Ground state of 30 particles with the Coulomb repulsion 1/r in a hard-walled disc

30 identical classical particles are confined to the disc ρ ≤ 1 in 2 dimensions. Each of the 435 pairs adds v = 1/r, with r the straight-line distance. Enclose the lowest energy E₀ over all configurations.

Bounds, including the cost of any other n, are rounded outwards (lower ones down, upper ones up). Gaps come from the printed bounds.

The tangent in r² at r = 1.44 gives v ≥ 1.0416 − 0.16745r² (rounded outwards). All points lie in a ball of squared radius 1, so Σ_pairs r² ≤ 900, and E₀ ≥ 302. A regular 30-gon at ρ = 1 has the distances 0.209, 0.416, 0.618, 0.813, 1, 1.176, 1.338, 1.486, 1.618, 1.732, 1.827, 1.902, 1.956, 1.989, 2. Unrounded, they give v = 4.783, 2.405, 1.618, 1.229, 1.000, 0.8507, 0.7472, 0.6728, 0.6180, 0.5774, 0.5473, 0.5257, 0.5112, 0.5028, 0.5000, so E₀ ≤ 505.2.

The best of 600 numerical descents (no symmetry), with its particles grouped by ρ, and with distances and energies from the unrounded positions:
particles | ρ | azimuths φ (°) | nearest r | Σv within
1 | 5×10⁻⁵ | – | 0.549 | 0
6 | 0.549 | 55 115 175 235 295 355 | 0.45 to 0.46 | 19.982
23 | 1 | 0 16 31 47 63 78 94 109 125 141 156 172 188 203 219 235 250 266 282 297 313 329 344 | 0.27 | 274.548
Pairs between rows add 10.935 (1 with 2), 23.000 (1 with 3), 150.615 (2 with 3). The total, verified and rounded up, gives E₀ ≤ 479.08.

Let K(x, x′) = Σ_m K_m(ρ, ρ′) cos m(φ − φ′). If each K_m is a positive semidefinite form in a few functions of ρ, then Σ_ij K, with i = j included, is a sum of squares. Subtracting it and sharing the one-body terms among the pairs gives E₀ ≥ 435 min [v − 2K(x, x′) + W(x) + W(x′)] with W = −K(x, x)/29. With functions adapted to the trial configuration above, a semidefinite program picks K at sampled positions, and the minimum is then bounded rigorously on small cells that cover all positions. Its dual, the relaxed optimum, is a pair distribution that no configuration need have. The table gives its (uncertified) particle count and mean ρ in zones cut midway between the rows above. Gaps are relative to 30a|v′(a)| = 111, with a = 0.271 the median nearest distance.
functions for m = 0, 1, … | relaxed optimum | lower bound | gap | seconds
4 2 2 1 1 1 | 0.67 at 0.14, 0.46 at 0.36, 28.87 at 1 | 425.8 | 48% | 4.9
5 3 3 2 2 1 1 1 1 | 0.5 at 0.19, 3.02 at 0.45, 26.48 at 1 | 455.8 | 21% | 6.5
6 5 4 4 3 3 3 2 2 1 1 1 1 1 | 0.21 at 0.17, 5.1 at 0.47, 24.69 at 1 | 474.30 | 4.3% | 8.8
9 7 6 6 5 5 5 4 4 3 3 3 2 2 2 1 1 1 1 1 | 0.99 at ≈0, 5.64 at 0.54, 23.37 at 1 | 478.80 | 0.25% | 17
11 9 9 8 8 7 7 7 6 6 5 5 5 4 4 3 3 3 2 2 2 1 1 1 1 1 1 | 1 at ≈0, 5.78 at 0.54, 23.22 at 1 | 478.94 | 0.13% | 29

A harmonic costs nothing on a thin ring where its own sum vanishes. On the trial's largest row, the unrounded angles give Σ_ij cos m(φ − φ′) = 3×10⁻⁹, 0, 0, 0, 2×10⁻⁷, 0.02, 0, 0, 0, 0, 0.0001, 6×10⁻⁵, 0, 0 for m = 1 to 14. Most of the best kernel's gap of 0.14 is lost in passing from sampled positions to whole cells.

The number n of particles with ρ < 0.28125 is 1 in the trial and 1 in the best kernel's relaxed optimum. Once n is fixed, pairs with two, one or no particles there can have separate minima. For n = 1 a new kernel gives 29 × 1.11233 + 406 × 1.10022 ≥ 478.94. One more kernel is made for n = 0 and one for n = 2 to 30 together (102 s in all), and each n takes the best bound from any kernel, the earlier ones included:
n | E, at least
0 | 479.11
1 | 478.94
2 | 479.50
3 | 480.06
4 to 30 | 480.61
Every ground state thus has n = 1, and any other n costs at least 0.03 more. In all, 478.94 ≤ E₀ ≤ 479.08, a gap of 0.13% against the tangent's 160%.